Cutting tetracene into fragments: lower bounds in the Hubbard model

The molecule is C₁₈H₁₂, with the SMILES c1ccc2cc3cc4ccccc4cc3cc2c1. Its 18 carbons, numbered in that order, have one π orbital each, and the 21 bonds are 1–2–…–18, 1–18, 4–17, 6–15 and 8–13. The Hamiltonian is H = −t Σ hᵢⱼ + U Σ nᵢ↑nᵢ↓, where hᵢⱼ = Σσ (c†ᵢσ cⱼσ + h.c.) hops along a bond. Here t = 1 and U = 12, so energies are in units of t.

We bound E₀, the lowest energy of this finite lattice model with 18 π electrons, using interacting pieces of at most six atoms.

Bounds are rounded outwards (lower ones down, upper ones up, after a tiny safety margin that can shift even round values). Gaps and percentages come from the printed numbers.

From above, the best determinant found, which breaks spin symmetry with |n↑ − n↓| up to 0.97, gives −3.465 and a matrix-product state of bond dimension 200 gives E₀ ≤ −4.529, with a hopping energy of −8.85. For a lower bound, put xᵢ = nᵢ − 1 and qᵢ = xᵢ²/2. Since Σxᵢ = 0, the on-site terms equal 12Σqᵢ. If H is cut into pieces, E₀ is at least the sum of their lowest eigenvalues, each taken over all electron numbers N and spins S (Anderson's bound).

Start with the stars (an atom and its neighbours). Each term is shared equally among those of the 18 pieces that contain it. Like pieces share a row.

piece | how many | N, S | energy ≥
−(1/2)(h₁₂ + h₂₃) + 4(q₁ + q₂ + q₃) | 4 | 3, 1/2 | −0.35386
−(1/2)(h₁,₁₈ + h₁₇,₁₈) + 4(q₁ + q₁₈) + 3q₁₇ | 4 | 3, 1/2 | −0.37727
−(1/2)(h₃₄ + h₄₅ + h₄,₁₇) + 4(q₃ + q₅) + 3(q₄ + q₁₇) | 6 | 4, 1 | −0.55160
−(1/2)(h₄₅ + h₅₆) + 3(q₄ + q₆) + 4q₅ | 4 | 3, 1/2 | −0.39972

So E₀ ≥ −4×0.35386 − 4×0.37727 − 6×0.55160 − 4×0.39972 = −7.83300. The pieces' ground states disagree: ⟨h₃₄⟩ is 0.63 in {3, 4, 5, 17} but 0.79 in {2, 3, 4} (the symmetry-averaged trial state has 0.39), and ⟨q₄⟩ is 0.026 in {4, 5, 6} but 0.066 in {3, 4, 5, 17} (the trial state has 0.024). Moving a little of a term to the piece where it contributes the higher energy raises the sum.

The next table tunes the shares, then adds a free-electron piece that spans the whole graph (its minimum is −Σ|one-electron levels|), and then lets overlapping pieces trade terms Sᵢ·Sⱼ, xᵢxⱼ and longer hops that cancel in the sum.

pieces | how many | atoms in each | equal | tuned | free piece | trades | gap/hopping energy | seconds
bonds | 21 | 2 | −14.538 | −14.411 | −14.262 | −14.262 | 110% | 0.4
stars | 18 | 3–4 | −7.833 | −5.674 | −5.674 | −5.622 | 12% | 1.2
connected triples | 30 | 3 | −8.701 | −6.834 | −6.834 | −6.818 | 26% | 1.4
hexagons | 4 | 6 | −5.914 | −5.903 | −5.903 | −5.896 | 15% | 2.3
connected sets of four | 48 | 4 | −8.219 | −5.459 | −5.459 | −5.222 | 7.8% | 8.7
bonds with all their neighbours | 21 | 4–6 | −7.270 | −5.127 | −5.127 | −4.988 | 5.2% | 17

For the bonds with all their neighbours, the three steps remove 78%, 0% and 5% of the equal shares' gap. The stars end above the hexagons, although the latter have up to six atoms.

Here is a whole certificate on the bonds with all their neighbours, with the shares from the column “tuned” rounded. Copies are images under the symmetries of H. A piece's slack is its mean in the symmetry-averaged trial state less its bound.

piece | copies | N, S | energy ≥ | slack
−0.23h₁₂ − 0.41h₂₃ − 0.16h₃₄ + 0.25q₁ + 5.09q₂ + 4.21q₃ − 0.04q₄ | 4 | 4, 0 | −0.204 | 0.018
−0.54h₁₂ − 0.28(h₁,₁₈ + h₂₃) + 6.38(q₁ + q₂) + 0.18(q₃ + q₁₈) | 2 | 4, 0 | −0.279 | 0.022
−0.31h₁,₁₈ − 0.27h₄,₁₇ − 0.32h₁₆,₁₇ − 0.59h₁₇,₁₈ + 0.28q₁ − 0.03q₄ + 0.81q₁₆ + 6.54q₁₇ + 7.16q₁₈ | 4 | 5, 1/2 | −0.358 | 0.042
−0.25h₃₄ − 0.47h₄₅ − 0.23h₄,₁₇ − 0.2h₅₆ + 0.45q₃ + 5.34q₄ + 5.02q₅ − 0.06q₆ + 0.21q₁₇ | 4 | 4, 1 or 6, 1 | −0.281 | 0.040
0.04(q₄ + q₁₇) | 2 | 2, 0 or 2, 1 | −0.001 | 0.003
−0.21h₄₅ − 0.51h₅₆ − 0.29h₆₇ − 0.25h₆,₁₅ − 0.06q₄ + 5.55q₅ + 5.85q₆ + 0.62q₇ + 0.2q₁₅ | 4 | 4, 1 or 6, 1 | −0.304 | 0.041
0.02(q₆ + q₁₅) | 1 | 2, 0 or 2, 1 | −0.001 | 0.002

So E₀ ≥ −4×0.204 − 2×0.279 − 4×0.358 − 4×0.281 − 2×0.001 − 4×0.304 − 0.001 = −5.149. The slacks of all copies add up to 0.616, which is this certificate's gap up to rounding, and 27% of that lies in the piece on {1, 4, 16, 17, 18} and its images. The best entry in the table of all the cuts gives −4.988 ≤ E₀ ≤ −4.529.